Raising a lower bound with dressed operators: two C–H σ bonds of the molecule C=[Si](C)C with its C4–H12 bond stretched to 2.70 Å

The molecule C₃H₈Si (SMILES C=[Si](C)C, with its heavy atoms numbered from the left), with its C4–H12 bond stretched from 1.09 to 2.70 Å. Bond lengths in Å: C4–H11 1.09. We keep 4 electrons in 4 atom-centred combinations of RHF/6-31G orbitals, and freeze the other 36. They are 1 = sp(C4→H11), 2 = s(H11), 3 = p(C4→H12), 4 = s(H12).

Let a_p and b_p remove an up and a down electron from orbital p, and E_pq = a_p†a_q + b_p†b_q. Then H = Σ h_pq E_pq + ½ Σ (pq|rs) (E_pq E_rs − δ_qr E_ps) is defined by these rounded integrals, with h_pq = h_qp and (pq|rs) = (qp|rs) = (rs|pq). Any others are set to zero. That can drop small repulsion integrals, apart from their mean field, which we add to h. With that and the rounding, this H is only a model of the active space. Energies are in millihartree.
h11 = −1671, h22 = −1366, h33 = −1480, h44 = −1051, h12 = −429, h13 = −57, h14 = 7, h23 = 27, h24 = −3, h34 = −21
(11|11) = 792, (11|22) = 492, (11|33) = 569, (11|44) = 201, (22|22) = 825, (22|33) = 353, (22|44) = 166, (33|33) = 570, (33|44) = 232, (44|44) = 576
(12|12) = 13, (13|13) = 59, (23|23) = 6, (34|34) = 6
(11|12) = 3, (11|13) = 7, (11|23) = −2, (11|24) = −2, (11|34) = −27, (22|12) = 22, (22|13) = −2, (22|23) = −26, (22|24) = −6, (22|34) = −9, (33|12) = −11, (33|13) = 18, (33|14) = −2, (33|23) = 9, (33|34) = −19, (44|13) = 13, (44|23) = 6, (44|24) = 2, (44|34) = −15
(12|23) = −3, (12|34) = 2, (13|14) = −6, (13|23) = 2

E₀ is the lowest energy of this finite-basis H for N↑ = 2 up and N↓ = 2 down electrons. Write u_p = a_p†a_p and d_p = b_p†b_p for the occupations. ⟨H⟩ is linear in the moments, the expectation values of normal-ordered products, which make up the reduced density matrices (RDMs). As H is real, we can take the state to be real, so that a product and its adjoint have the same moment. We also average every state over exchanging up and down, so that ⟨d1⟩ = ⟨u1⟩ and so on. Minimizing ⟨H⟩ over all values of the moments that meet a chosen set of necessary conditions is a semidefinite program, and gives a lower bound (the variational 2-RDM method, or bootstrap).

The N-representability conditions that we impose are:
- Sum rules: ⟨(N↑ − 2)X⟩ = ⟨(N↓ − 2)X⟩ = 0, where X is 1, a_p†a_q or b_p†b_q.
- The square O†O has ⟨O†O⟩ ≥ 0 for every real combination O of the operators in a chosen basis, so that their moment matrix ⟨A†B⟩ is positive semidefinite. It has a block for each way of changing N↑ and N↓, up to exchanging them: a†a (with b†b and 1), a†b, aa, ba, a†a†, a†b†, a and a†. Complete blocks give the P (pair), Q (hole pair) and G (particle–hole) conditions.

For a cubic operator O, the three-body terms cancel in the anticommutator {O†, O} = O†O + OO†, which we take as its square. So ⟨{O†, O}⟩ ≥ 0 is one more condition on the same moments (Erdahl). Cubic operators in the basis get blocks of their own, with entries ⟨{A†, B}⟩. The blocks are a†aa (with b†ba) and b†aa, which if complete give the T2 condition, and aaa and baa, which give T1.

This H is small enough to diagonalize, so we do that first. To make a trial state, we take the main kets of the exact lowest state, and optimize and round their amplitudes. This trial state, which we don't normalize, gives an upper bound. In its kets, pq creates the singlet pair a_p†b_q† + a_q†b_p†, and pp creates a_p†b_p†.
ψ = 200|12 34⟩ + 184|11 34⟩ + 141|22 34⟩ + 94|11 44⟩ + 84|12 44⟩ + 58|12 33⟩ + 52|11 33⟩ + 51|22 44⟩ + 44|22 33⟩ − 15|11 24⟩ + 12|13 24⟩ + 10|14 22⟩ − 6|33 44⟩ + 5|14 33⟩ + 3|23 44⟩
Its energy is U ≈ −4341.892, and its correlation energy, counted from the determinant of its most occupied natural orbitals, is 96. The orbitals hold 1.12, 0.88, 0.95 and 1.05 electrons. By the gap we mean U minus the lower bound, and by a gain or loss a rise or fall of the lower bound. We also use E₀ to judge our progress and decide when to stop.

We start with every linear and quadratic operator in the basis. The bound is then −4344.044.

The solver's cost grows with the size of the moment matrix, so here we add dressed operators: fixed combinations of up to 5 terms, each of which takes only one row. To find candidates, we take the matrix that each cubic block would have if it were complete, as 1 − θ times its value at the minimizer plus θ times its value in ψ. We search it for small submatrices with a negative eigenvalue, and round the lowest eigenvectors of the most promising. There are three ways to use each: imposing only its own square, adding it to the basis as one operator, so that it can mix with the others in its block, and adding each of its terms separately. Each way includes the one before. At each step we try each candidate as one operator, and keep the one that gains most. Afterwards we compare the three ways for the winner and a random sample of the others. Choices are made before rounding, and ties or very near ties are broken arbitrarily. Gains, losses and computed bounds follow from the rounded gaps, so a very small gain or loss shows as zero. Moments, matrix entries, weights and other diagnostics are each rounded from unrounded values, so they can disagree in the last digits, or show as zero when small. Numbers are computed in floating point unless they are called proved. Proved bounds are rounded outwards, and the windows between them come from the printed numbers, as do percentages. By the minimizer we mean the optimal moments, taken near their analytic centre if they aren't unique.

The dual solution is a certificate: it writes ⟨H⟩ as the bound plus nonnegative terms, such as weighted squares. A term's slack is its value in ψ, so the slacks add up to the gap and show where the bound, or ψ, falls short. In a tight certificate, an operator's square can therefore have a large weight only if the operator nearly annihilates ψ. A certificate's split into squares isn't unique, so squares that we quote in different places can come from different splits. If a square averages to −v at the minimizer, forcing it up to zero should raise the bound by about kv²/2, where k is its stiffness. A new operator often gains more than that, since it allows other squares too. One extra solve gives the stiffness of every square: 1/k = gᵀ(∇²Φ)⁻¹g, where g is the gradient of that average with respect to the independent moments, and Φ = −μ Σ log det is the interior-point solver's barrier, summed over the blocks and scalar inequalities, at the central path's point with μ = gap/200.

Step 1. The gap is 2.152. We try 13 candidates, and show 6.
Slack in each block or other part of the certificate, leaving out any that rounds to zero: a†a 1.09, a†b 0.29, aa 0.07, ba 0.36, a†a† 0.07, a†b† 0.27.
Terms with most slack, taking at most one from each block: the square of u3 + d3 + 0.78 u4 − 1.85 + … with weight 47 has 0.7; the square of a1†b1 + 0.57 a2†b1 + 0.47 a3†b4 − 0.4 a1†b2 + … with weight 161 has 0.16.
The off-diagonal moments that lower the minimizer's energy most, relative to ψ, are ⟨a1†b3†b1a3⟩ = −0.023 (−0.015 in ψ; coefficient 118 in ⟨H⟩, counting every term with this moment), ⟨a1†b1†b4a3⟩ = 0.018 (0.004 in ψ; coefficient −24 in ⟨H⟩), ⟨u1a3†a4⟩ = 0.1865 (0.1843 in ψ; coefficient −84 in ⟨H⟩) and ⟨a1†b1†b3a3⟩ = −0.0035 (−0.0019 in ψ; coefficient 118 in ⟨H⟩).
The minimizer has ⟨a1†b3†b1a3⟩ = −0.023 (−0.015 in ψ; coefficient 118 in ⟨H⟩). For A = b3†a4a3, B = b1†a4a1 and C = b1†a3a2,
⟨{A†, A}⟩ = ⟨u3⟩ + ⟨u3u4⟩ − ⟨u3d3⟩ − ⟨u3d4⟩ = 0.0000
⟨{A†, B}⟩ = −⟨a1†b3†b1a3⟩ = 0.023, ⟨{B†, B}⟩ = ⟨u1⟩ + ⟨u1u4⟩ − ⟨u1d1⟩ − ⟨u1d4⟩ = 0.27
⟨{A†, C}⟩ = ⟨a1†b4†b2a3⟩ = 0.007, ⟨{B†, C}⟩ = ⟨a1†a4†a3a2⟩ = 0.16, ⟨{C†, C}⟩ = ⟨u1⟩ − ⟨u1d2⟩ − ⟨u1d3⟩ + ⟨u2u3⟩ = 0.22
So O = A − 0.1B + 0.05C has ⟨{O†, O}⟩ = −0.0023, against 0.00016 in ψ.
θ | O | ⟨{O†, O}⟩ | in ψ | k | kv²/2 | gain from its square | as one operator | as separate terms
0 | a3†a2a1 + 0.1 b1†b4a2 − 0.1 b3†b1a2 + 0.03 u3a2 | −0.0027 | 0.0028 | 80000 | 0.29 | 0.215 | 0.215 | 0.433
0 | a3†a2a1 + 0.1 b1†b4a2 − 0.1 b3†b1a2 | −0.0023 | 0.0033 | 73000 | 0.19 | 0.157 | 0.157 | 0.252
0 | b3†a4a3 − 0.6 b1†a4a1 − 0.4 b2†a4a2 + 0.1 b1†a3a2 | −0.0044 | 0.0016 | 50000 | 0.48 | 0.539 | 0.539 | 1.107
0 | b3†a4a3 − 0.1 b1†a4a1 | −0.0019 | 0.00069 | 270000 | 0.49 | 0.500 | 0.500 | 0.755
0.7 | b3†a4a3 − 0.06 b1†a4a1 | −0.0018 | 0.00016 | 390000 | 0.63 | 0.739 | 0.739 | 0.755
0 | b3†a4a3 − 0.1 b1†a4a1 + 0.05 b1†a3a2 | −0.0023 | 0.00016 | 320000 | 0.85 | 0.801 | 0.801 | 0.864
We keep b3†a4a3 − 0.1 b1†a4a1 + 0.05 b1†a3a2. To see why b3†a4a3 and b1†a4a1 go together, note that b3†a4a3|13 24⟩ = b1†a4a1|12 34⟩. These kets have amplitudes 12 and 200 in ψ, so they cancel in b3†a4a3 − 0.06 b1†a4a1. Its square averages to 0.00016 in ψ, against 0.0010 for b3†a4a3 alone.

Step 2. The gap is 1.351. We try 13 candidates, and show 5.
Terms with most slack: the square of u3 + d3 − 0.95 u2 − 0.98 + … with weight 108 has 0.17; the square of a3†b3† − 0.89 a4†b4† − 0.64 a2†b2† − 0.57 a1†b1† + … with weight 62 has 0.17; the square of b2a1 − b1a2 + 0.06 b3a1 − 0.06 b1a3 + … with weight 103 has 0.10.
The minimizer has ⟨u1d3⟩ = 0.250 (0.255 in ψ) and ⟨u2u3⟩ = 0.2012 (0.2044 in ψ). For A = b1a3a2, B = b2a3a1 and C = b1a4a1,
⟨{A†, A}⟩ = 1 − ⟨u1⟩ − ⟨u2⟩ − ⟨u3⟩ + ⟨u1d2⟩ + ⟨u1d3⟩ + ⟨u2u3⟩ = 0.2680
⟨{A†, B}⟩ = ⟨a1†b2†b1a2⟩ = 0.29007, ⟨{B†, B}⟩ = 1 − ⟨u1⟩ − ⟨u2⟩ − ⟨u3⟩ + ⟨u1u3⟩ + ⟨u1d2⟩ + ⟨u2d3⟩ = 0.3128
⟨{A†, C}⟩ = ⟨a1†a4†a3a2⟩ = 0.166, ⟨{B†, C}⟩ = ⟨a1†b4†b3a2⟩ = 0.173, ⟨{C†, C}⟩ = 1 − 2⟨u1⟩ − ⟨u4⟩ + ⟨u1u4⟩ + ⟨u1d1⟩ + ⟨u1d4⟩ = 0.22
So O = A − 0.9B − 0.05C has ⟨{O†, O}⟩ = −0.0012, against 0.00022 in ψ.
θ | O | ⟨{O†, O}⟩ | in ψ | k | kv²/2 | gain from its square | as one operator | as separate terms
0.7 | b1†a4a1 + 0.92 b2†a4a2 − 0.03 b1†a3a2 | −0.0012 | 0.00008 | 340000 | 0.24 | 0.271 | 0.272 | 0.306
0 | b1†a4a1 + 0.9 b2†a4a2 − 0.05 b1†a3a2 | −0.0013 | 0.00022 | 270000 | 0.23 | 0.226 | 0.226 | 0.306
0 | b4a4a3 − 0.05 b1a4a1 − 0.04 b2a4a1 | −0.0010 | 0.00063 | 530000 | 0.27 | 0.231 | 0.231 | 0.287
0.7 | b1a3a2 − 0.92 b2a3a1 − 0.03 b1a4a1 | −0.0012 | 0.00008 | 340000 | 0.24 | 0.271 | 0.271 | 0.283
0 | b1a3a2 − 0.9 b2a3a1 − 0.05 b1a4a1 | −0.0012 | 0.00022 | 270000 | 0.19 | 0.226 | 0.226 | 0.283
We keep b1†a4a1 + 0.92 b2†a4a2 − 0.03 b1†a3a2. Note that b1†a4a1|12 34⟩ = −b2†a4a2|12 34⟩ and b1†a4a1|13 24⟩ = b2†a4a2|12 34⟩. In ψ, |12 34⟩ and |13 24⟩ have amplitudes 200 and 12, so they cancel in b1†a4a1 + 0.94 b2†a4a2. Its square averages to 0.0002 in ψ, against 0.27 for b1†a4a1 alone.

Step 3. The gap is 1.079. We try 13 candidates, and show 6.
Slack by part: a†a 0.38, a†b 0.06, aa 0.07, ba 0.10, a†a† 0.07, a†b† 0.28, b†aa 0.12.
The minimizer has ⟨a1†b2†b4a3⟩ = 0.012 (0.004 in ψ; coefficient 0 in ⟨H⟩) and ⟨u1u2⟩ = 0.0012 (0.0016 in ψ). For A = b4†a2a1, B = b2†a3a2, C = b2†a3a1 and D = b3†a3a2,
⟨{A†, A}⟩ = ⟨u4⟩ + ⟨u1u2⟩ − ⟨u1d4⟩ − ⟨u2d4⟩ = 0.00030
⟨{A†, B}⟩ = ⟨a1†b2†b4a3⟩ = 0.0118, ⟨{B†, B}⟩ = ⟨u2⟩ + ⟨u2u3⟩ − ⟨u2d2⟩ − ⟨u2d3⟩ = 0.28
⟨{A†, C}⟩ = −⟨a2†b2†b4a3⟩ = −0.0067, ⟨{B†, C}⟩ = ⟨u3a1†a2⟩ − ⟨d2a1†a2⟩ = 0.02, ⟨{C†, C}⟩ = ⟨u2⟩ + ⟨u1u3⟩ − ⟨u1d2⟩ − ⟨u2d3⟩ = 0.20
⟨{A†, D}⟩ = ⟨a1†b3†b4a3⟩ = 0.009, ⟨{B†, D}⟩ = ⟨a2†a3⟩ − ⟨d2a2†a3⟩ − ⟨d3a2†a3⟩ = −0.01, ⟨{C†, D}⟩ = −⟨a1†b3†b2a2⟩ = 0.01, ⟨{D†, D}⟩ = ⟨u3⟩ + ⟨u2u3⟩ − ⟨u2d3⟩ − ⟨u3d3⟩ = 0.42
So O = A − 0.05B + 0.04C − 0.02D has ⟨{O†, O}⟩ = −0.00070, against 0.00052 in ψ.
θ | O | ⟨{O†, O}⟩ | in ψ | k | kv²/2 | gain from its square | as one operator | as separate terms
0 | b4†a2a1 − 0.05 b2†a3a2 + 0.04 b2†a3a1 − 0.02 b3†a3a2 | −0.00070 | 0.00052 | 350000 | 0.086 | 0.090 | 0.108 | 0.171
0.7 | b4†a2a1 − 0.3 b1†a4a3 + 0.02 b1†a3a1 − 0.02 b1†a3a2 | −0.00042 | 0.000044 | 740000 | 0.065 | 0.052 | 0.063 | 0.156
0 | b3†a2a1 − 0.8 b1†a4a3 + 0.06 b3†a3a2 − 0.05 b4†a4a1 | −0.0010 | 0.00044 | 230000 | 0.12 | 0.119 | 0.194 | 0.272
0 | b4†a2a1 − 0.9 b4†a4a3 + 0.3 b3†a4a1 − 0.2 b3†a3a2 − 0.1 b2†a3a2 | −0.0020 | 0.0017 | 27000 | 0.054 | 0.049 | 0.051 | 0.231
0.7 | b3a4a3 − 0.6 b3a2a1 + 0.27 b3a3a2 + 0.06 b2a3a1 − 0.06 b3a4a1 | −0.0012 | 0.00016 | 150000 | 0.11 | 0.123 | 0.123 | 0.136
0.7 | b4a4a3 − 0.3 b1a2a1 − 0.02 b1a4a1 − 0.02 b1a4a2 | −0.00042 | 0.000044 | 740000 | 0.065 | 0.052 | 0.052 | 0.120
We keep b3†a2a1 − 0.8 b1†a4a3 + 0.06 b3†a3a2 − 0.05 b4†a4a1.

Step 4. The gap is 0.885. We try 12 candidates, and show 6.
Terms with most slack: the square of u4 + d4 − 0.9 u3 − 0.9 d3 + … with weight 44 has 0.16; the square of b3†a4a3 − 0.48 b1†a4a1 − 0.35 b2†a4a2 − 0.18 b3†a2a1 + … with weight 396 has 0.09; the square of a3†b3† + 0.64 a1†b1† − 0.45 a4†b4† + 0.28 a1†b2† + … with weight 59 has 0.07.
The minimizer has ⟨d4a3†a4⟩ = 0.1945 (0.1928 in ψ; coefficient −60 in ⟨H⟩). For A = b4a4a3, B = b3a4a3, C = b1a4a1 and D = b3a4a1,
⟨{A†, A}⟩ = 1 − ⟨u3⟩ − 2⟨u4⟩ + ⟨u3u4⟩ + ⟨u3d4⟩ + ⟨u4d4⟩ = 0.00023
⟨{A†, B}⟩ = −⟨a3†a4⟩ + ⟨d3a3†a4⟩ + ⟨d4a3†a4⟩ = −0.00003, ⟨{B†, B}⟩ = 1 − 2⟨u3⟩ − ⟨u4⟩ + ⟨u3u4⟩ + ⟨u3d3⟩ + ⟨u3d4⟩ = 0.0013
⟨{A†, C}⟩ = ⟨a1†b1†b4a3⟩ = 0.0090, ⟨{B†, C}⟩ = ⟨a1†b1†b3a3⟩ = −0.0027, ⟨{C†, C}⟩ = 1 − 2⟨u1⟩ − ⟨u4⟩ + ⟨u1u4⟩ + ⟨u1d1⟩ + ⟨u1d4⟩ = 0.22
⟨{A†, D}⟩ = ⟨a1†b3†b4a3⟩ = 0.0071, ⟨{B†, D}⟩ = −⟨a1†a3⟩ + ⟨u4a1†a3⟩ + ⟨d3a1†a3⟩ = −0.016, ⟨{C†, D}⟩ = −⟨a1†a3⟩ + ⟨d1a1†a3⟩ + ⟨d4a1†a3⟩ = 0.01, ⟨{D†, D}⟩ = 1 − ⟨u1⟩ − ⟨u3⟩ − ⟨u4⟩ + ⟨u1u4⟩ + ⟨u1d3⟩ + ⟨u3d4⟩ = 0.42
So O = A − 0.4B − 0.04C − 0.03D has ⟨{O†, O}⟩ = −0.00040, against 0.00021 in ψ.
θ | O | ⟨{O†, O}⟩ | in ψ | k | kv²/2 | gain from its square | as one operator | as separate terms
0 | b4†a4a3 + 0.54 b1†a3a2 + 0.53 b2†a3a1 − 0.1 b2†a4a1 − 0.07 b1†a4a1 | −0.00077 | 0.00066 | 6400 | 0.002 | 0.002 | 0.014 | 0.126
0 | b3†a4a3 + 0.3 b4†a4a3 − 0.07 b1†a4a1 + 0.04 b1†a3a2 + 0.03 b4†a4a1 | −0.00040 | 0.00015 | 720000 | 0.058 | 0.045 | 0.116 | 0.154
0 | b4a4a3 − 0.4 b3a4a3 − 0.04 b1a4a1 − 0.03 b3a4a1 | −0.00040 | 0.00021 | 340000 | 0.027 | 0.026 | 0.026 | 0.048
0.7 | b4a4a3 + 0.1 b4a2a1 + 0.1 b2a4a3 − 0.04 b1a4a1 + 0.01 b1a3a2 | −0.00024 | 0.000049 | 800000 | 0.023 | 0.023 | 0.023 | 0.028
0.7 | b4a4a3 + 0.1 b4a2a1 − 0.03 b1a4a1 + 0.01 b1a3a2 | −0.00016 | 0.000037 | 1200000 | 0.015 | 0.015 | 0.015 | 0.025
0 | b3a2a1 + 0.3 b4a2a1 − 0.07 b1a3a2 + 0.04 b1a4a1 + 0.03 b4a3a2 | −0.00040 | 0.00015 | 720000 | 0.058 | 0.045 | 0.045 | 0.132
We keep b3†a4a3 + 0.3 b4†a4a3 − 0.07 b1†a4a1 + 0.04 b1†a3a2 + 0.03 b4†a4a1.

Step 5. The gap is 0.769. We try 12 candidates, and show 5.
Slack by part: a†a 0.31, a†b 0.05, aa 0.03, ba 0.06, a†a† 0.03, a†b† 0.18, b†aa 0.11.
The minimizer has ⟨a1†b1†b4a3⟩ = 0.008 (0.004 in ψ; coefficient −24 in ⟨H⟩). For A = b4a4a3, B = b1a2a1, C = b1a4a1 and D = b2a4a2,
⟨{A†, A}⟩ = 1 − ⟨u3⟩ − 2⟨u4⟩ + ⟨u3u4⟩ + ⟨u3d4⟩ + ⟨u4d4⟩ = 0.00015
⟨{A†, B}⟩ = 0, ⟨{B†, B}⟩ = 1 − 2⟨u1⟩ − ⟨u2⟩ + ⟨u1u2⟩ + ⟨u1d1⟩ + ⟨u1d2⟩ = 0.0010
⟨{A†, C}⟩ = ⟨a1†b1†b4a3⟩ = 0.0079, ⟨{B†, C}⟩ = −⟨a2†a4⟩ + ⟨u1a2†a4⟩ + ⟨d1a2†a4⟩ = −0.0055, ⟨{C†, C}⟩ = 1 − 2⟨u1⟩ − ⟨u4⟩ + ⟨u1u4⟩ + ⟨u1d1⟩ + ⟨u1d4⟩ = 0.220
⟨{A†, D}⟩ = ⟨a2†b2†b4a3⟩ = 0.0056, ⟨{B†, D}⟩ = −⟨a1†b1†b4a2⟩ = −0.0021, ⟨{C†, D}⟩ = ⟨a1†b1†b2a2⟩ = 0.1986, ⟨{D†, D}⟩ = 1 − 2⟨u2⟩ − ⟨u4⟩ + ⟨u2u4⟩ + ⟨u2d2⟩ + ⟨u2d4⟩ = 0.198
So O = A − 0.5B − 0.2C + 0.15D has ⟨{O†, O}⟩ = −0.00053, against 0.00042 in ψ.
θ | O | ⟨{O†, O}⟩ | in ψ | k | kv²/2 | gain from its square | as one operator | as separate terms
0.7 | b4†a2a1 − 0.4 b1†a4a3 − 0.12 b1†a3a2 − 0.1 b2†a3a1 | −0.00045 | 0.000042 | 490000 | 0.050 | 0.044 | 0.054 | 0.078
0 | b4†a3a2 + 0.6 b3†a4a2 − 0.2 b4†a4a1 − 0.15 b3†a3a2 | −0.00090 | 0.00041 | 150000 | 0.061 | 0.067 | 0.084 | 0.180
0 | b4a4a3 − 0.5 b1a2a1 − 0.2 b1a4a1 + 0.15 b2a4a2 | −0.00053 | 0.00042 | 200000 | 0.028 | 0.029 | 0.029 | 0.051
0.7 | b4a4a3 − 0.16 b1a4a1 + 0.13 b2a4a2 + 0.03 b1a3a2 + 0.03 b2a3a2 | −0.00049 | 0.000034 | 350000 | 0.042 | 0.037 | 0.037 | 0.044
0 | b4a4a1 − 0.6 b3a3a1 − 0.2 b4a3a2 − 0.15 b3a4a1 | −0.00090 | 0.00041 | 150000 | 0.061 | 0.067 | 0.067 | 0.094
We keep b4†a3a2 + 0.6 b3†a4a2 − 0.2 b4†a4a1 − 0.15 b3†a3a2. Note that (b4†a3a2)†|11 44⟩ = (b4†a4a1)†|12 34⟩. These kets have amplitudes 94 and 200 in ψ, so they cancel in the adjoint of b4†a3a2 − 0.47 b4†a4a1. Its square averages to 0.011 in ψ, against 0.072 for b4†a3a2 alone.

Step 6. The gap is 0.685. We try 10 candidates, and show 6.
The minimizer has ⟨a1†b1†b4a3⟩ = 0.0071 (0.0039 in ψ; coefficient −24 in ⟨H⟩). For A = b4†a2a1, B = b1†a3a2, C = b2†a3a1 and D = b1†a4a2,
⟨{A†, A}⟩ = ⟨u4⟩ + ⟨u1u2⟩ − ⟨u1d4⟩ − ⟨u2d4⟩ = 0.00019
⟨{A†, B}⟩ = ⟨a1†b1†b4a3⟩ = 0.00715, ⟨{B†, B}⟩ = ⟨u1⟩ − ⟨u1d2⟩ − ⟨u1d3⟩ + ⟨u2u3⟩ = 0.2185
⟨{A†, C}⟩ = −⟨a2†b2†b4a3⟩ = −0.00541, ⟨{B†, C}⟩ = −⟨a1†b1†b2a2⟩ = −0.1988, ⟨{C†, C}⟩ = ⟨u2⟩ + ⟨u1u3⟩ − ⟨u1d2⟩ − ⟨u2d3⟩ = 0.1994
⟨{A†, D}⟩ = ⟨a1†b1†b4a4⟩ = −0.0013, ⟨{B†, D}⟩ = −⟨d1a3†a4⟩ + ⟨u2a3†a4⟩ = −0.048, ⟨{C†, D}⟩ = 0, ⟨{D†, D}⟩ = ⟨u1⟩ − ⟨u1d2⟩ − ⟨u1d4⟩ + ⟨u2u4⟩ = 0.20
So O = A − 0.16B − 0.13C − 0.03D has ⟨{O†, O}⟩ = −0.00020, against 0.00015 in ψ.
θ | O | ⟨{O†, O}⟩ | in ψ | k | kv²/2 | gain from its square | as one operator | as separate terms
0 | b4†a2a1 − 0.16 b1†a3a2 − 0.13 b2†a3a1 − 0.03 b1†a4a2 | −0.00020 | 0.00015 | 330000 | 0.007 | 0.007 | 0.020 | 0.097
0.7 | b4†a2a1 − 0.5 b1†a4a3 − 0.21 b1†a3a2 − 0.19 b2†a3a1 − 0.02 b1†a3a1 | −0.00040 | 0.000063 | 200000 | 0.016 | 0.014 | 0.029 | 0.117
0 | b3†a2a1 − 0.12 b1†a4a2 − 0.1 b2†a4a1 + 0.1 b3†a4a2 − 0.1 b4†a3a1 | −0.00038 | 0.000085 | 720000 | 0.052 | 0.040 | 0.061 | 0.144
0 | b3†a2a1 + 0.1 b3†a4a2 − 0.1 b4†a3a1 − 0.03 b1†a4a2 | −0.00026 | 0.00013 | 870000 | 0.029 | 0.030 | 0.080 | 0.143
0.7 | b4a4a3 − 0.5 b1a2a1 − 0.21 b1a4a1 + 0.19 b2a4a2 + 0.02 b1a4a2 | −0.00040 | 0.000063 | 200000 | 0.016 | 0.014 | 0.014 | 0.024
0 | b3a4a3 + 0.12 b1a3a1 − 0.1 b3a3a1 − 0.1 b2a3a2 + 0.1 b4a4a2 | −0.00038 | 0.000085 | 720000 | 0.052 | 0.040 | 0.040 | 0.059
We keep b3†a2a1 + 0.1 b3†a4a2 − 0.1 b4†a3a1 − 0.03 b1†a4a2.

Step 7. The gap is 0.605. We try 8 candidates, and show 6.
Terms with most slack: the square of a3†b3† + 0.48 a4†b4† + 0.44 a1†b1† + 0.28 a3†b4† + … with weight 116 has 0.09; the square of u2 + d2 + 0.48 a1†a2 − 1.78 + … with weight 553 has 0.09.
θ | O | ⟨{O†, O}⟩ | in ψ | k | kv²/2 | gain from its square | as one operator | as separate terms
0 | b4†a3a2 + 0.6 b3†a4a2 − 0.5 b1†a2a1 + 0.18 b3†a3a1 + 0.15 b4†a4a2 | −0.00055 | 0.00021 | 110000 | 0.017 | 0.019 | 0.032 | 0.113
0.7 | b4†a3a2 + 0.63 b3†a4a2 + 0.17 b3†a3a1 − 0.14 b3†a3a2 − 0.02 b2†a4a1 | −0.00040 | 0.000092 | 470000 | 0.038 | 0.037 | 0.048 | 0.134
0 | b3†a2a1 − 0.4 b3†a4a1 − 0.18 b4†a4a2 − 0.08 b4†a4a1 + 0.04 b2†a4a1 | −0.00022 | 0.00060 | 89000 | 0.002 | 0.002 | 0.021 | 0.107
0.7 | b4a4a1 − 0.63 b3a3a1 − 0.17 b3a4a2 − 0.14 b3a4a1 − 0.02 b2a3a2 | −0.00040 | 0.000092 | 470000 | 0.038 | 0.037 | 0.037 | 0.042
0 | b3a4a3 − 0.4 b3a3a2 + 0.18 b4a3a1 − 0.08 b4a3a2 + 0.04 b2a3a2 | −0.00022 | 0.00060 | 89000 | 0.002 | 0.002 | 0.002 | 0.004
0 | b2a4a1 − 0.95 b1a4a2 + 0.63 b3a4a1 − 0.47 b4a3a1 − 0.3 b3a3a2 | −0.00054 | 0.00022 | 11000 | 0.002 | 0.001 | 0.001 | 0.002
We keep b4†a3a2 + 0.63 b3†a4a2 + 0.17 b3†a3a1 − 0.14 b3†a3a2 − 0.02 b2†a4a1. Note that (b4†a3a2)†|11 44⟩ = −(b3†a3a1)†|12 34⟩. These kets have amplitudes 94 and 200 in ψ, so they cancel in the adjoint of b4†a3a2 + 0.47 b3†a3a1. Its square averages to 0.012 in ψ, against 0.072 for b4†a3a2 alone.

Step 8. The gap is 0.557. We try 10 candidates, and show 5.
The minimizer has ⟨a1†a3⟩ = 0.0141 (0.0114 in ψ; coefficient −228 in ⟨H⟩) and ⟨a1†b4†b3a3⟩ = 0.0038 (0.0028 in ψ; coefficient 0 in ⟨H⟩). For A = b3a4a3, B = b1a2a1, C = b4a4a1 and D = b3a4a1,
⟨{A†, A}⟩ = 1 − 2⟨u3⟩ − ⟨u4⟩ + ⟨u3u4⟩ + ⟨u3d3⟩ + ⟨u3d4⟩ = 0.001300
⟨{A†, B}⟩ = 0, ⟨{B†, B}⟩ = 1 − 2⟨u1⟩ − ⟨u2⟩ + ⟨u1u2⟩ + ⟨u1d1⟩ + ⟨u1d2⟩ = 0.00101
⟨{A†, C}⟩ = ⟨a1†b4†b3a3⟩ = 0.00376, ⟨{B†, C}⟩ = ⟨a1†b2†b4a4⟩ = −0.00139, ⟨{C†, C}⟩ = 1 − ⟨u1⟩ − 2⟨u4⟩ + ⟨u1u4⟩ + ⟨u1d4⟩ + ⟨u4d4⟩ = 0.0719
⟨{A†, D}⟩ = −⟨a1†a3⟩ + ⟨u4a1†a3⟩ + ⟨d3a1†a3⟩ = −0.01645, ⟨{B†, D}⟩ = ⟨a1†b2†b4a3⟩ = 0.0052, ⟨{C†, D}⟩ = −⟨a3†a4⟩ + ⟨d1a3†a4⟩ + ⟨d4a3†a4⟩ = 0.0561, ⟨{D†, D}⟩ = 1 − ⟨u1⟩ − ⟨u3⟩ − ⟨u4⟩ + ⟨u1u4⟩ + ⟨u1d3⟩ + ⟨u3d4⟩ = 0.418
So O = A − 0.4B − 0.1C + 0.06D has ⟨{O†, O}⟩ = −0.000075, against 0.00010 in ψ.
θ | O | ⟨{O†, O}⟩ | in ψ | k | kv²/2 | gain from its square | as one operator | as separate terms
0 | b4†a2a1 + 0.5 b2†a2a1 + 0.05 b2†a3a1 − 0.02 b4†a4a1 | −0.00021 | 0.00012 | 190000 | 0.004 | 0.005 | 0.024 | 0.093
0.7 | b4†a2a1 + 0.2 b2†a2a1 + 0.2 b3†a4a3 + 0.1 b4†a4a3 − 0.03 b1†a3a2 | −0.00017 | 0.000028 | 540000 | 0.008 | 0.011 | 0.033 | 0.115
0 | b3†a2a1 − 0.36 b3†a4a1 + 0.2 b3†a3a2 − 0.2 b4†a3a2 − 0.04 b1†a4a2 | −0.00028 | 0.00036 | 170000 | 0.007 | 0.007 | 0.035 | 0.087
0 | b3a4a3 − 0.4 b1a2a1 − 0.1 b4a4a1 + 0.06 b3a4a1 | −0.000075 | 0.00010 | 5100000 | 0.014 | 0.013 | 0.013 | 0.015
0 | b3a4a3 − 0.36 b3a3a2 + 0.2 b3a4a1 − 0.2 b4a4a1 + 0.04 b1a3a1 | −0.00028 | 0.00036 | 170000 | 0.007 | 0.007 | 0.007 | 0.014
We keep b3†a2a1 − 0.36 b3†a4a1 + 0.2 b3†a3a2 − 0.2 b4†a3a2 − 0.04 b1†a4a2. Note that b3†a4a1|11 44⟩ = b3†a3a2|12 34⟩. These kets have amplitudes 94 and 200 in ψ, so they cancel in b3†a4a1 − 0.47 b3†a3a2. Its square averages to 0.011 in ψ, against 0.072 for b3†a4a1 alone.

Step 9. The gap is 0.522. We try 10 candidates, and show 5.
Slack by part: a†a 0.14, a†b 0.04, aa 0.02, ba 0.08, a†a† 0.02, a†b† 0.11, b†aa 0.11.
θ | O | ⟨{O†, O}⟩ | in ψ | k | kv²/2 | gain from its square | as one operator | as separate terms
0 | b3†a4a3 − 0.6 b1†a4a2 − 0.6 b2†a4a1 + 0.2 b2†a4a2 − 0.05 b1†a3a1 | −0.00078 | 0.00017 | 7900 | 0.002 | 0.003 | 0.009 | 0.087
0.7 | b3†a4a3 − 0.54 b2†a4a1 − 0.52 b1†a4a2 + 0.18 b2†a4a2 − 0.04 b1†a3a1 | −0.00078 | 0.000038 | 10000 | 0.003 | 0.004 | 0.011 | 0.087
0 | b4†a2a1 − 0.6 b1†a2a1 − 0.3 b4†a3a1 + 0.12 b4†a4a2 + 0.03 b2†a3a1 | −0.00030 | 0.00011 | 140000 | 0.006 | 0.009 | 0.034 | 0.109
0.7 | b3a2a1 − 0.54 b2a3a2 + 0.52 b1a3a1 − 0.18 b2a3a1 + 0.04 b1a4a2 | −0.00078 | 0.000038 | 10000 | 0.003 | 0.004 | 0.004 | 0.004
0 | b4a4a3 − 0.6 b1a4a3 + 0.3 b4a4a2 − 0.12 b4a3a1 − 0.03 b2a4a2 | −0.00030 | 0.00011 | 140000 | 0.006 | 0.009 | 0.009 | 0.014
We keep b4†a2a1 − 0.6 b1†a2a1 − 0.3 b4†a3a1 + 0.12 b4†a4a2 + 0.03 b2†a3a1.

Step 10. The gap is 0.488. We try 10 candidates, and show 4.
The minimizer has ⟨d1a1†a4⟩ = 0.0073 (0.0051 in ψ; coefficient 0 in ⟨H⟩). For A = b4†a2a1, B = b1†a2a1 and C = b1†a3a1,
⟨{A†, A}⟩ = ⟨u4⟩ + ⟨u1u2⟩ − ⟨u1d4⟩ − ⟨u2d4⟩ = 0.00003
⟨{A†, B}⟩ = ⟨a1†a4⟩ − ⟨d1a1†a4⟩ − ⟨d2a1†a4⟩ = −0.00034, ⟨{B†, B}⟩ = ⟨u1⟩ + ⟨u1u2⟩ − ⟨u1d1⟩ − ⟨u1d2⟩ = 0.0012
⟨{A†, C}⟩ = −⟨a1†b2†b3a4⟩ = −0.0049, ⟨{B†, C}⟩ = ⟨u1a2†a3⟩ − ⟨d1a2†a3⟩ = −0.003, ⟨{C†, C}⟩ = ⟨u1⟩ + ⟨u1u3⟩ − ⟨u1d1⟩ − ⟨u1d3⟩ = 0.31
So O = A + 0.3B + 0.02C has ⟨{O†, O}⟩ = −0.00017, against 0.000062 in ψ.
θ | O | ⟨{O†, O}⟩ | in ψ | k | kv²/2 | gain from its square | as one operator | as separate terms
0 | b4†a2a1 + 0.3 b1†a2a1 + 0.02 b1†a3a1 | −0.00017 | 0.000062 | 720000 | 0.010 | 0.016 | 0.043 | 0.066
0.7 | b1†a4a1 + 0.98 b2†a4a2 − 0.25 b1†a4a2 − 0.24 b2†a4a1 + 0.05 b2†a3a1 | −0.00045 | 0.00010 | 13000 | 0.001 | 0.001 | 0.026 | 0.104
0 | b4a4a3 + 0.3 b1a4a3 − 0.02 b1a4a2 | −0.00017 | 0.000062 | 720000 | 0.010 | 0.016 | 0.016 | 0.019
0 | b4a4a3 − 0.02 b1a4a2 | −0.000040 | 0.00011 | 1300000 | 0.001 | 0.002 | 0.002 | 0.002
We keep b4†a2a1 + 0.3 b1†a2a1 + 0.02 b1†a3a1.

Step 11. The gap is 0.445. We try 9 candidates, and show 5.
Terms with most slack: the square of a3†b3† + 0.67 a4†b4† + 0.41 a1†b1† + 0.32 a3†b4† + … with weight 124 has 0.09; the square of u2 + d2 + 0.5 u4 − 1.83 + … with weight 561 has 0.07.
θ | O | ⟨{O†, O}⟩ | in ψ | k | kv²/2 | gain from its square | as one operator | as separate terms
0 | b4†a4a1 − 0.9 b3†a2a1 + 0.9 b3†a3a1 + 0.8 b4†a4a3 − 0.05 b2†a3a1 | −0.00092 | 0.00032 | 7400 | 0.003 | 0.005 | 0.024 | 0.093
0.7 | b4†a2a1 + 0.7 b4†a4a3 + 0.54 b4†a4a1 − 0.5 b3†a2a1 + 0.48 b3†a3a1 | −0.00055 | 0.00012 | 41000 | 0.006 | 0.008 | 0.027 | 0.096
0 | b2†a4a3 + 0.8 b1†a4a3 − 0.16 b3†a4a1 − 0.1 b1†a4a2 + 0.05 b3†a3a2 | −0.00037 | 0.00033 | 330000 | 0.023 | 0.025 | 0.095 | 0.202
0.7 | b4a4a3 + 0.7 b4a2a1 + 0.54 b4a3a2 − 0.5 b3a4a3 − 0.48 b3a4a2 | −0.00055 | 0.00012 | 41000 | 0.006 | 0.008 | 0.008 | 0.012
0 | b2a2a1 + 0.9 b1a2a1 − 0.16 b3a3a2 + 0.1 b1a3a1 + 0.1 b4a4a2 | −0.00037 | 0.00042 | 290000 | 0.020 | 0.021 | 0.021 | 0.032
We keep b2†a4a3 + 0.8 b1†a4a3 − 0.16 b3†a4a1 − 0.1 b1†a4a2 + 0.05 b3†a3a2.

Step 12. The gap is 0.350. We try 8 candidates, and show 5.
θ | O | ⟨{O†, O}⟩ | in ψ | k | kv²/2 | gain from its square | as one operator | as separate terms
0 | b4†a4a3 + 0.52 b3†a3a2 + 0.47 b4†a4a2 + 0.05 b2†a3a2 + 0.05 b4†a4a1 | −0.00066 | 0.00025 | 79000 | 0.017 | 0.015 | 0.032 | 0.129
0 | b1†a4a3 − 0.8 b4†a3a1 − 0.77 b3†a4a1 − 0.11 b4†a4a1 + 0.08 b2†a4a1 | −0.00040 | 0.00046 | 180000 | 0.014 | 0.010 | 0.045 | 0.129
0 | b2†a2a1 + 0.7 b1†a4a2 + 0.7 b2†a4a1 + 0.15 b1†a4a1 − 0.03 b4†a4a1 | −0.00037 | 0.00044 | 91000 | 0.006 | 0.005 | 0.032 | 0.114
0 | b4a2a1 + 0.52 b3a4a1 − 0.47 b4a3a1 + 0.05 b2a4a1 + 0.05 b4a3a2 | −0.00066 | 0.00025 | 79000 | 0.017 | 0.015 | 0.015 | 0.018
0.7 | b4a3a2 − 0.91 b3a4a2 − 0.8 b3a4a3 + 0.7 b4a2a1 + 0.04 b2a4a2 | −0.00091 | 0.00023 | 11000 | 0.005 | 0.004 | 0.004 | 0.005
We keep b1†a4a3 − 0.8 b4†a3a1 − 0.77 b3†a4a1 − 0.11 b4†a4a1 + 0.08 b2†a4a1.

With 12 dressed operators, the bound is −4342.197 and the gap is 0.305. We stop here to keep the program small. The operators' squares alone would leave a gap of 0.707, and their separate terms (22 operators) would leave 0.145.
For comparison, a greedy search with up to 12 plain operators picks these, with the gap after each: b1†a4a1 and b3†a4a3 → 1.397; b2†a4a2 → 1.215; b1†a3a2 → 1.045; b4†a2a1 → 0.948; b3†a2a1, b3†a3a2 and b4†a4a1 → 0.700; b2†a4a3 → 0.621; b4†a3a2 → 0.557; b3†a4a2 → 0.473; b1†a4a3 → 0.421.

Completing every cubic block would leave a gap of 0.037.

The sum-of-squares certificate for the conditions that we chose, rounded to rational numbers and verified in exact arithmetic, proves E₀ ≥ −4342.198. These are some of its main squares:
weight | operator | slack
582 | u2 + 0.97 d2 + 0.58 u4 − 1.95 + … | 0.077
170 | a4†b4† + 0.64 a3†b3† + 0.29 a3†b4† + 0.29 a4†b3† + … | 0.039
151 | a1†b2 + 0.69 a2†b2 − 0.66 a2†b1 − 0.66 a1†b1 + … | 0.020
131 | b2a2 + 0.75 b1a1 − 0.72 b2a1 − 0.72 b1a2 + … | 0.009
100 | b3a3 + 0.43 b4a4 + 0.3 b1a1 − 0.26 b4a3 + … | 0.044
37 | d2 + 0.58 b1†b2 + 0.53 d4 − 0.99 + … | 0.003
The operator a1†b2 + 0.9 a2†b2 puts an electron into the bonding combination of sp(C4→H11) and s(H11), φ1 + 0.9φ2 (where φ_p is orbital p), which already holds 0.99 up electrons. So its square averages to only 0.011 in ψ, against 0.15 for a1†b2 alone.

With the trial state, we have proved −4342.198 ≤ E₀ ≤ −4341.891, a window of 0.307, or 0.32% of ψ's correlation energy. Our earlier diagonalization gave E₀ ≈ −4341.929, so the lower bound is off by 0.269 and the upper by 0.038.